A bulk donor with uniaxial chiral spin–orbit coupling, in a Zeeman field

In effective atomic units, H = ½p² + 0.2(σ_xp_x + σ_yp_y) + ½σ_zp_z − 0.2σ_z − 1/r, with Pauli matrices σ. Enclose E, the lowest level with J_z = L_z + σ_z/2 = −1/2, in the 3D continuum.

Bounds are rounded outwards (lower ones down, upper ones up), and each ε up to which W ≥ 0 is proved is rounded down. Gaps and percentages come from the printed numbers.

Without the attraction, H₀ has the lowest band ½p² − √((0.2p_x)² + (0.2p_y)² + (½p_z − 0.2)²). At its minimum the spin lies along the field, and the energy is E₀ = −0.5²/2 − 0.2 = −0.325.

Absorbing the coupling into a matrix gauge field costs at most (0.04 + 0.04 + 0.25)/2, so the diamagnetic inequality gives E ≥ −0.5 − 0.165 − 0.2 = −0.865. Giving 0.33p² to the attraction puts its lowest level in this sector, n = 1, at −0.5/0.66. Then the band of H₀ − 0.33p² starts at −0.5²/0.68 − 0.2 = −193/340. Together, E ≥ −1.3253. From above, the trial function e^(−λr) with nℓ, m, spin = 1s, 0, ↓ has ⟨H⟩ = 0.5λ² − λ + 0.2, and λ = 1 gives E ≤ −0.3.

To prove E ≥ ε, show that H − ε has no negative eigenvalue. For a share t of the kinetic energy, write H − ε = [t(p² + λ²)/2 − 1/r] + W. The bracket is diagonal in the Sturmians, which are Coulomb functions with the common exponent λ and ⟨1/r⟩ = 1, here times i^ℓ. Its entries are tλn − 1, with n = radial nodes + ℓ + 1, so only the first few are negative. If W ≥ 0, then W ≥ WP(PWP)⁻¹PW for any projector P (Aronszajn), and with P on a few Sturmians that leaves a finite matrix. For one function φ, with w = ⟨s, Wφ⟩ on each Sturmian s, the determinant changes sign, so that one negative eigenvalue is lifted, if ⟨φ, Wφ⟩ + Σw²/(tλn − 1) < 0. Sturmians left out of a table have w = 0.

Take t = 0.5, λ = 1.2 and ε = −0.84. Then the band of H₀ − 0.25p² starts at −0.5²/1 − 0.2 = −0.45. That is at least ε + tλ²/2 = −0.48, so W ≥ 0. For the single Sturmian φ with nℓ, m, spin = 1s, 0, ↓,
  Wφ = [0.6/r + 0.12 + 0.2(σ_xp_x + σ_yp_y) + ½σ_zp_z − 0.2σ_z]φ.
The table has each operator's element between s and φ at λ = 1. By scaling, w is their sum with the weights 0.12/1.2 = 0.1, 0.2, 0.5 and −0.2/1.2 ≈ −0.16667, plus 0.6 for s = φ.
s (nℓ, m, spin) | overlap | σ_xp_x + σ_yp_y | σ_zp_z | σ_z | w | tλn − 1 | w²/(tλn − 1)
1s, 0, ↓ | 1 | 0 | 0 | −1 | 0.8667 | −0.4 | −1.878
2s, 0, ↓ | −√2/2 | 0 | 0 | √2/2 | −0.1886 | 0.2 | 0.1778
2p, 0, ↓ | 0 | 0 | −√2/2 | 0 | −0.3536 | 0.2 | 0.6252
2p, −1, ↑ | 0 | 1 | 0 | 0 | 0.2000 | 0.2 | 0.2000
The last column and ⟨φ, Wφ⟩ = 0.8667 add up to −0.0083 < 0. That lifts the bracket's only negative entry, so E ≥ −0.84.

Now P takes all Sturmians with n ≤ N. The upper bound is Rayleigh–Ritz's in the same shells, with its own λ, and both are checked in interval arithmetic.
N | functions | λ | t | lower | upper | gap/binding | seconds, given λ
1 | 1 | 1.2 | 0.5 | −0.84 | −0.30 | 3.0 | 0.009
2 | 4 | 1.1 | 0.35 | −0.61 | −0.476 | 0.75 | 0.009
3 | 9 | 0.8 | 0.41 | −0.544 | −0.493 | 0.29 | 0.009
5 | 25 | 0.8 | 0.35 | −0.50477 | −0.50324 | 0.0086 | 0.01
7 | 49 | 0.8 | 0.349 | −0.503852 | −0.503803 | 2.7e-4 | 0.02
10 | 100 | 0.8 | 0.349 | −0.503828483 | −0.50382823 | 1.4e-6 | 0.03
14 | 196 | 0.8 | 0.34 | −0.50382838476 | −0.50382838458 | 1.0e-9 | 0.04
The binding energy obeys 0.17882838458 ≤ E₀ − E ≤ 0.17882838476, and relative gaps use its lower end. The earlier lower bounds fall short of the best upper one by 202% (diamagnetic inequality), 459% (shared kinetic energy) and 188% (one-function projection).

Perturbation theory from −1/2 adds 0.2 at first order, and −0.165 (ℓ = 1) at second order. Its total, −0.4650, is above the best upper bound by 22% of the binding energy.

Keeping only the lowest angular momenta, at N = 7 and the same λ, with t searched afresh:
max ℓ | its weight in ψ at N = 14 (uncertified) | lower | upper
0 | 0.4580 | −0.90 | −0.30
1 | 0.3932 | −0.587 | −0.482
2 | 0.1044 | −0.531 | −0.4957
3 | 0.0347 | −0.5085 | −0.5018
4 | 0.0077 | −0.50453 | −0.50334

At N = 7 and λ = 0.8, a small t leaves more Sturmians with tλn < 1, and a large t makes W ≥ 0 fail sooner:
t | 1/(tλ) | W ≥ 0 is proved up to ε = | lower
0.03 | 41.7 | −0.3385 | none found
0.09 | 13.9 | −0.3662 | none found
0.2 | 6.25 | −0.4203 | −0.50410
0.349 | 3.58 | −0.5037 | −0.503852
0.67 | 1.87 | −0.7932 | −0.794

The best Ritz function's moments (uncertified), with the first trial's in brackets, are ⟨1/r⟩ ≈ 0.733 (1.00), ⟨r⟩ ≈ 2.37 (1.50), ⟨σ_xp_x + σ_yp_y⟩ ≈ −0.469 (0), ⟨σ_zp_z⟩ ≈ −0.379 (0) and ⟨σ_z⟩ ≈ −0.0207 (−1.00).

Other levels, bounded the same way:
sector | level | lower | upper | level − E ≥ | ≤
J_z = 1/2 | 1 | −0.84240 | −0.84238 | −0.33858 | −0.33855
J_z = 3/2 | 1 | −0.45867 | −0.45866 | 0.04515 | 0.04517
J_z = −3/2 | 1 | −0.38576 | −0.38575 | 0.11806 | 0.11808

Varying the Zeeman field:
Zeeman field | E₀ | binding at least | at most
0 | −0.125 | 0.52613 | 0.52615
0.1 | −0.225 | 0.33686 | 0.33690
0.2 | −0.325 | 0.17882 | 0.17883
0.4 | −0.525 | 0.13510 | 0.13512
0.8 | −0.925 | 0.12972 | 0.12973